Spin conditions in density-matrix bounds: borole (C₄H₅B) with C2–H2 at 1.3 Å, (6e, 7o)

The model geometry is planar C2v, with these bond lengths in Å: C1–C2, C3–C4 1.34; C1–C4 1.49; B–C2, B–C3 1.58; C1–H1, C4–H5 1.08; C2–H2, C3–H4 1.08; B–H3 1.17. Angles: C3–B–C2 103°, H2–C2–B 130°, H1–C1–C2 127°. From there C2–H2 is set to 1.3 Å, the pieces moving rigidly. H is the Coulomb Hamiltonian of 6 electrons in the 7 natural orbitals of a CASSCF/6-31G solution, averaged equally over ³A′ and ¹A′, with 14 inner orbitals (14 a′) kept full. This finite model is defined by its integrals in double precision, and its lower bounds say nothing about the continuum.

Orbitals (Cs labels; main atomic weights):
1 (a′): σ(C2–H2); H2 1s 46%, C2 2p 40%
2 (a″): π(C–C); C4 2p 29%, C1 2p 29%, C3 2p 18%
3 (a″): π(C1–C2, C3–C4); C1/C4 2p 35%, C2 2p 32%, C3 2p 32%
4 (a″): π(B–C, C–C); B 2p 25%, C1 2p 20%, C4 2p 19%
5 (a″): π*(C–C); C1/C4 2p 64%, C3 2p 18%
6 (a′): σ*(C2–H2); H2 1s 53%, C2 2p 30%
7 (a″): π*(B–C); B 2p 60%, C2 2p 15%, non-valence 10%

The determinant Φ with occupations |2211000⟩ and unpaired spins up lies at −178.8582 hartree. E is H's lowest triplet eigenvalue, in millihartree (mEh) from there, and −E will be called the correlation energy. How much does each way of imposing the spin tighten the lower bound, and can the bounds order the triplet and the singlet of this H?

Energy bounds are rounded outwards (lower ones down, upper ones up). The gaps and percentages that follow come from the printed numbers.

⟨H⟩ is linear in the one- and two-electron density matrices (the moments), so its minimum under conditions that every state obeys is a lower bound, here certified in interval arithmetic. The minimizing moments are called the optimum. With annihilators a, occupations n = a†a and their total N, ⟨B†B⟩ ≥ 0 for any linear combination B of monomials aa (D), a†a† (Q) or a†a (G). For aaa (T1) or a†aa (T2), the three-electron terms cancel in ⟨B†B + BB†⟩ ≥ 0. T2′ is ⟨B†B + CC†⟩ ≥ 0, where C is of type a†aa and B adds single annihilators to it.

Full CI (290 ³A′ functions) gives a state Ψ with the leading weights |2211000⟩ 0.888, |2120100⟩ 0.049, |2102100⟩ 0.016, |0211020⟩ 0.015, |2011200⟩ 0.0080, |2111001⟩ 0.0039 and occupations 1.962, 1.902, 1.028, 0.964, 0.093, 0.038, 0.013. Ψ proves E ≤ −75.903 and is numerically exact, so a lower bound's gap to that is its own slack. The lowest singlet (¹A′, led by |2220000⟩ 0.871, |2111100⟩ 0.042) is at most −144.867, the lowest quintet (⁵A′, led by |2111100⟩ 0.972, |0111120⟩ 0.016) is at most 192.0 and the lowest septet (⁷A′, led by |1111110⟩ 0.997, |1111011⟩ 0.0016) is at most 630.8.

With only ⟨X(N − 6)⟩ = 0, for X = 1 or a†a, every spin is admitted, so the singlet caps the bound at −144.867. ⟨X(S_z − 1)⟩ = 0 admits every S ≥ 1. ⟨S²⟩ = 2 on spin-averaged moments admits mixtures, such as 2/3 singlet and 1/3 quintet (2/3×0 + 1/3×6 = 2). Those trial states give 2/3×(−144.867) + 1/3×192.0 ≈ −32.6, which is above E, so this mixture does no harm. One can also fix ⟨S²⟩ together with any S_z of the triplet. In the top component, S_z = 1, which is Ψ's and has 4 ↑ and 2 ↓ electrons, ⟨S₋S₊⟩ = 2 − 1×2 = 0, so ⟨XS₊⟩ = 0 as well.

Lower bounds on E, with gaps over the correlation energy:
imposed | moments | DQG | DQG+T1 | DQG+T1+T2′ | seconds | ⟨S²⟩ at DQG
no spin | 365 | −150.7 (99%) | −146.9 (94%) | −145.0 (91%) | 0.1/0.2/1.6 | 0.02
S², averaged | 365 | −95.63 (26%) | −82.20 (8.3%) | −77.789 (2.5%) | 0.09/0.2/1.4 | 2.00
S_z = 1 alone | 923 | −79.49 (4.7%) | −76.766 (1.1%) | −75.988 (0.11%) | 0.7/1.1/8.5 | 2.00
S², S_z = 0 | 923 | −94.28 (24%) | −80.57 (6.1%) | −77.246 (1.8%) | 0.5/1.0/7.8 | 2.00
S², S_z = 1, S₊ | 923 | −79.38 (4.6%) | −76.740 (1.1%) | −75.985 (0.11%) | 0.9/1.4/9.2 | 2.00

The top component closes 82% of the averaged DQG gap.

Even in the top component, the DQG optimum violates T1, for example on orbitals 1 [σ(C2–H2)], 3 [π(C1–C2, C3–C4)], 6 [σ*(C2–H2)] and 7 [π*(B–C)]. Take B₁ = a₆↑a₃↓a₁↓ and B₂ = a₇↑a₆↓a₁↓ (braces are anticommutators).
rounded mean of | Ψ | DQG
{B₁†, B₁} = n₁↓n₃↓n₆↑ + (1−n₁↓)(1−n₃↓)(1−n₆↑) = 1 − n₁↓ − n₃↓ − n₆↑ + n₁↓n₃↓ + n₁↓n₆↑ + n₃↓n₆↑ | 0.0023 | 0.0030
{B₂†, B₂} = n₁↓n₆↓n₇↑ + (1−n₁↓)(1−n₆↓)(1−n₇↑) | 0.0019 | −0.0003
{B₁†, B₂} = [n₁↓ + (1−n₁↓)]a†₃↓a†₆↑a₇↑a₆↓ = a†₃↓a†₆↑a₇↑a₆↓ | 0.0011 | 0.0018
The last column's −0.0003 for B₂ is already impossible, and the cross term makes it worse. For B = B₁ − 2B₂, ⟨B†B + BB†⟩ = 0.0030 − 4×0.0003 − 4×0.0018 = −0.0054, against 0.0055 in Ψ. Alone, this 2×2 block gives E ≥ −79.36, closing 0.6% of the gap.

There too, the DQG optimum violates T2, for example on orbitals 1 [σ(C2–H2)], 2 [π(C–C)] and 6 [σ*(C2–H2)]. For B = a†₂↓a₆↓a₁↑, {B†, B} = n₁↑(1−n₂↓)n₆↓ + (1−n₁↑)n₂↓(1−n₆↓) = n₂↓ − n₁↑n₂↓ + n₁↑n₆↓ − n₂↓n₆↓ has the mean 0.0013 in Ψ, but −0.0009 in that optimum. Alone, this inequality gains next to nothing.

With averaged moments, the DQG optimum violates T1, for example on orbitals 1 [σ(C2–H2)], 5 [π*(C–C)] and 6 [σ*(C2–H2)]. Take B₁ = a₆↑a₅↑a₁↓ and B₂ = a₆↑a₅↓a₁↑.
rounded mean of | averaged Ψ | DQG
{B₁†, B₁} = n₁↓n₅↑n₆↑ + (1−n₁↓)(1−n₅↑)(1−n₆↑) = 1 − n₁↓ − n₅↑ − n₆↑ + n₁↓n₅↑ + n₁↓n₆↑ + n₅↑n₆↑ | 0.002 | 0.001
{B₂†, B₂} = n₁↑n₅↓n₆↑ + (1−n₁↑)(1−n₅↓)(1−n₆↑) | 0.001 | −0.003
{B₁†, B₂} = [n₆↑ + (1−n₆↑)]a†₁↓a†₅↑a₅↓a₁↑ = a†₁↓a†₅↑a₅↓a₁↑ | 0.000 | 0.009
The last column's −0.003 for B₂ is already impossible, and the cross term makes it worse. For B = B₁ − B₂, ⟨B†B + BB†⟩ = 0.001 − 0.003 − 2×0.009 = −0.020, against 0.003 in the averaged Ψ.

The singlet is bounded with averaged moments and ⟨S²⟩ = 0. With the top component's bounds and the two trial energies, that encloses its height above the triplet.
conditions | singlet ≥ | at least | at most
DQG | −149.91 | −149.91 − (−75.903) = −74.007 | −144.867 − (−79.38) = −65.487
DQG+T1 | −146.556 | −146.556 − (−75.903) = −70.653 | −144.867 − (−76.740) = −68.127
DQG+T1+T2′ | −144.991 | −144.991 − (−75.903) = −69.088 | −144.867 − (−75.985) = −68.882
DQG proves that the singlet is the lower of the two in these orbitals, and the last rung pins the splitting to a width of 0.206, or 0.30% of the trial energies' difference.